Certified correlations of the spin-½ XYZ chain with a Dzyaloshinskii–Moriya term

Each site n ∈ ℤ has a spin Sₙ of length ½ (ħ = 1), and

H = Σₙ [−SˣₙSˣₙ₊₁ − 0.5 SʸₙSʸₙ₊₁ − 0.2 SᶻₙSᶻₙ₊₁ + SᶻₙSˣₙ₊₁ − SˣₙSᶻₙ₊₁].

Bound the mean of O = SˣₙSˣₙ₊₂, averaged over n, in every ground state, and then other correlations.

Bounds are rounded outwards (lower ones down, upper ones up). Widths come from the printed bounds.

The spectrum of O runs from −0.25 to 0.25. A matrix-product state of bond dimension χ = 48 has energy at most U = −0.3299 per site. A ground state of H is a trial state for H + tΣₙO, so if that operator's energy is at least L(t), then t⟨O⟩ ≥ L(t) − U.

For t = 0.5, that operator is the sum of the translates of

K = −0.5 Sˣ₁Sˣ₂ − 0.5 Sˣ₂Sˣ₃ − 0.25 Sʸ₁Sʸ₂ − 0.25 Sʸ₂Sʸ₃ − 0.1 Sᶻ₁Sᶻ₂ − 0.1 Sᶻ₂Sᶻ₃ + 0.5 (Sᶻ₁Sˣ₂ − Sˣ₁Sᶻ₂) + 0.5 (Sᶻ₂Sˣ₃ − Sˣ₂Sᶻ₃) + 0.5 Sˣ₁Sˣ₃.

The lowest of the 8 levels of K is −0.4125. So ⟨O⟩ ≥ (−0.413 + 0.3299)/0.5 ≥ −0.167.

For t = −1, take

K = −0.5 Sˣ₁Sˣ₂ − 0.5 Sˣ₂Sˣ₃ − 0.25 Sʸ₁Sʸ₂ − 0.25 Sʸ₂Sʸ₃ − 0.1 Sᶻ₁Sᶻ₂ − 0.1 Sᶻ₂Sᶻ₃ + 0.5 (Sᶻ₁Sˣ₂ − Sˣ₁Sᶻ₂) + 0.5 (Sᶻ₂Sˣ₃ − Sˣ₂Sᶻ₃) − Sˣ₁Sˣ₃.

The lowest of the 8 levels of K is −0.5425. So ⟨O⟩ ≤ (−0.543 + 0.3299)/(−1) ≤ 0.214.

Averaged over translations, any state's density matrix on S₁…S₆ has equal marginals on its first and last five spins. Minimizing the energy over all such matrices, at round values of t picked with hindsight from the optimization below, gives:

t | L(t) | ⟨O⟩
−0.5 | −0.379 | ≤ 0.099
−0.2 | −0.3315 | ≤ 0.008
−0.1 | −0.3333 | ≤ 0.034
0.2 | −0.3536 | ≥ −0.119
0.5 | −0.384 | ≥ −0.109
1 | −0.451 | ≥ −0.122

With t optimized for each side, and shown rounded, the interval closes as follows. Each row rests on separate certificates, which are not printed. Widths are fractions of the operator's spectral range.

cluster | L(0) | best t (lower, upper) | ⟨O⟩ | width | time
S₁S₂S₃ | −0.355 | 0.72, −0.34 | −0.148 to 0.037 | 37% | 0.02 s
S₁…S₄ | −0.355 | 0.72, −0.34 | −0.148 to 0.037 | 37% | 0.02 s
S₁…S₅ | −0.3388 | 0.39, −0.1899 | −0.110 to 0.008 | 24% | 0.05 s
S₁…S₆ | −0.3388 | 0.42, −0.188 | −0.108 to 0.008 | 23% | 0.3 s

Without any U, S₁…S₆ allows −0.25 to 0.25; with U = −0.294 (χ = 1), −0.157 to 0.136; with U = −0.3258 (χ = 2), −0.117 to 0.029; with U = −0.3286 (χ = 4), −0.111 to 0.015.

The same method bounds other means. The last two columns, from the density matrix that gives L(0) and from the trial state, are uncertified.

operator | spectral range | proved on S₁…S₆ | width | at L(0) | trial state
SˣₙSˣₙ₊₁ | 0.5 | 0.052 to 0.126 | 15% | 0.084 | 0.095
SʸₙSʸₙ₊₁ | 0.5 | −0.117 to −0.054 | 13% | −0.088 | −0.074
SᶻₙSᶻₙ₊₁ | 0.5 | 0.052 to 0.113 | 12% | 0.083 | 0.074
SᶻₙSˣₙ₊₁ − SˣₙSᶻₙ₊₁ | 1 | −0.313 to −0.224 | 8.9% | −0.282 | −0.257
SˣₙSˣₙ₊₂ | 0.5 | −0.108 to 0.008 | 23% | −0.064 | −0.042
SᶻₙSᶻₙ₊₂ | 0.5 | −0.108 to −0.005 | 21% | −0.061 | −0.048
SʸₙSʸₙ₊₂ | 0.5 | −0.054 to 0.012 | 13% | −0.024 | −0.017
SˣₙSˣₙ₊₃ | 0.5 | −0.167 to −0.077 | 18% | −0.131 | −0.108
SᶻₙSᶻₙ₊₃ | 0.5 | −0.154 to −0.052 | 20% | −0.125 | −0.089

These averages over n have consequences. The term −0.5 SʸₙSʸₙ₊₁ has a positive mean energy, at least 0.027. The signs of ⟨SˣₙSˣₙ₊₂⟩ and ⟨SʸₙSʸₙ₊₂⟩ stay open.